Two-electron density-matrix bounds for SH at 1.6 Å, (7e, 5o)

The bond is stretched from 1.35 to 1.6 Å. H is the Coulomb Hamiltonian of 7 electrons in the 5 natural orbitals of a ²B₂ CASSCF/cc-pVTZ solution, with 5 inner orbitals (3 a₁, 1 b₁, 1 b₂) kept full. This finite model is defined by its integrals in double precision, and its lower bounds say nothing about the continuum.

Orbitals (C2v labels; main atomic weights):
1 (b₁): S 3pπ
2 (a₁): S 3sσ
3 (a₁): σ; S 3p 57%, H 1s 42%
4 (b₂): S 3pπ
5 (a₁): σ*; H 1s 53%, S 3p 41%

The determinant Φ with occupations |22210⟩ and unpaired spins up lies at −398.0737 hartree. E is H's lowest doublet eigenvalue, in millihartree (mEh) from there, and −E will be called the correlation energy. How closely does each positivity condition bound E, and what does it forbid?

Energy bounds are rounded outwards (lower ones down, upper ones up). The gaps and percentages that follow come from the printed numbers, and are rounded up where marked ≤.

⟨H⟩ is linear in the one- and two-electron density matrices (the moments), so its minimum under conditions that every state obeys is a lower bound, here certified in interval arithmetic. The minimizing moments are called the optimum. With annihilators a, occupations n = a†a and their total N, ⟨B†B⟩ ≥ 0 for any linear combination B of monomials aa (D), a†a† (Q) or a†a (G). With S_z = S = 1/2, the sum rules are ⟨X(N↑ − 4)⟩ = ⟨X(N↓ − 3)⟩ = ⟨XS₊⟩ = 0 for X = 1 or a†a. They fix 6 ↑↑, 12 ↑↓ and 3 ↓↓ electron pairs, and 0, 2 and 1 hole pairs. The 165 distinct moments fill blocks of these sizes.
operators | A₁ | A₂ | B₁ | B₂
D, Q, ΔS_z = 0 | 11 | 2 | 6 | 6
D, Q, ΔS_z = ±1 | 3 | 1 | 3 | 3
G, ΔS_z = 0 | 22 | 4 | 12 | 12
G, ΔS_z = ±1 | 11 | 2 | 6 | 6

H couples Φ by V = 145 mEh to a function with occupations |22012⟩ that lies Δ = 857 above it, so those two alone reach about Δ/2 − √(V² + Δ²/4) = −24. Full CI (10 ²B₂ functions) gives a state Ψ with the leading weights |22210⟩ 0.9696, |22012⟩ 0.0261, |22111⟩ 0.0024, |21211⟩ 0.0012, |20212⟩ 0.0005, |02212⟩ 0.0002 and occupations 2.000, 1.998, 1.945, 1.000, 0.057. Ψ proves E ≤ −27.1862 and is numerically exact, so a lower bound's gap to that is its own slack.

In the ladder, Pauli caps each spin orbital at one electron. An eigenvalue is the least value of a condition's mean square over B with coefficients of norm 1, and the last column has those below −10⁻⁵ of the next two conditions, at each optimum.
conditions | E ≥ | gap | gap over −E | seconds | eigenvalues
D | −2536 | 2508.8138 | 9228% | 0.04 | Q −2.4, G −8.6
D+Pauli | −1274 | 1246.8138 | 4586% | 0.04 | Q −1.0, G −3.6
DQ | −29.017 | 1.8308 | 6.7% | 0.07 | G −0.015
DG | −31.85 | 4.6638 | 17% | 0.09 | Q −0.027
DQG | −27.1863 | 0.0001 | ≤ 0.00037% | 0.1 | –

D alone lets orbital 3 [σ] hold 3.38 electrons, and Pauli closes 50% of the D gap.

The D+Pauli optimum violates Q, for example on orbitals 3 [σ] and 4 [S 3pπ]. For B = a†₃↑a†₄↑, B†B = (1−n₃↑)(1−n₄↑) = 1 − n₃↑ − n₄↑ + n₃↑n₄↑ has the rounded mean 0.000 in Ψ, but −0.832 in that optimum. In all, Q closes 99.9% of the D+Pauli gap. Imposing this inequality alone gives E ≥ −1270, or 0.3% of the gain from Q. All of Q on these 2 orbitals gives E ≥ −1257, or 1.4% of that gain.

The DQ optimum violates G, for example on orbital 5 [σ*]. For B = a†₅↑a₅↓, B†B = (1−n₅↑)n₅↓ = n₅↓ − n₅↑n₅↓ has the mean 0.001 in Ψ, but −0.007 in that optimum. In all, G closes 99.99% of the DQ gap. Imposing this inequality alone gives E ≥ −28.522, or 27% of the gain from G.

The DG optimum violates Q, for example on orbitals 2 [S 3sσ], 3 [σ] and 5 [σ*]. Take B₁ = a†₅↑a†₅↓, B₂ = a†₃↑a†₃↓ and B₃ = a†₂↑a†₂↓.
rounded mean of | Ψ | DG
B₁†B₁ = (1−n₅↑)(1−n₅↓) = 1 − n₅↑ − n₅↓ + n₅↑n₅↓ | 0.970 | 0.959
B₂†B₂ = (1−n₃↑)(1−n₃↓) = 1 − n₃↑ − n₃↓ + n₃↑n₃↓ | 0.026 | 0.024
B₃†B₃ = (1−n₂↑)(1−n₂↓) = 1 − n₂↑ − n₂↓ + n₂↑n₂↓ | 0.001 | 0.003
B₁†B₂ = a₅↓a₅↑a†₃↑a†₃↓ = a†₃↑a†₃↓a₅↓a₅↑ | −0.159 | −0.167
B₁†B₃ = a₅↓a₅↑a†₂↑a†₂↓ = a†₂↑a†₂↓a₅↓a₅↑ | −0.022 | −0.063
B₂†B₃ = a₃↓a₃↑a†₂↑a†₂↓ = a†₂↑a†₂↓a₃↓a₃↑ | 0.004 | −0.002
For B = B₁ + 3B₂ + 3B₃, the last column gives ⟨B†B⟩ = 0.959 + 9×0.024 + 9×0.003 − 6×0.167 − 6×0.063 − 18×0.002 = −0.214, against 0.199 in Ψ. In all, Q closes 99.998% of the DG gap. Imposing this 3×3 block alone gives E ≥ −28.717, or 67% of the gain from Q. All of Q on these 3 orbitals gives E ≥ −28.096, or 80% of that gain.

The optima's moments, here and above, are uncertified. In this selection, n with no arrow counts both spins.
rounded mean of | Ψ | DQG | DQ
n₁ | 2.000 | 2.000 | 1.978
n₂ | 1.998 | 1.998 | 1.995
n₃ | 1.945 | 1.945 | 1.945
n₄ | 1.000 | 1.000 | 1.026
n₅ | 0.057 | 0.057 | 0.056
a†₅↑a†₅↓a₃↓a₃↑ | −0.159 | −0.159 | −0.163
a†₅↑a†₅↓a₂↓a₂↑ | −0.022 | −0.022 | −0.034
a†₅↑a†₅↓a₁↓a₁↑ | −0.014 | −0.014 | −0.027

So −27.1863 ≤ E ≤ −27.1862.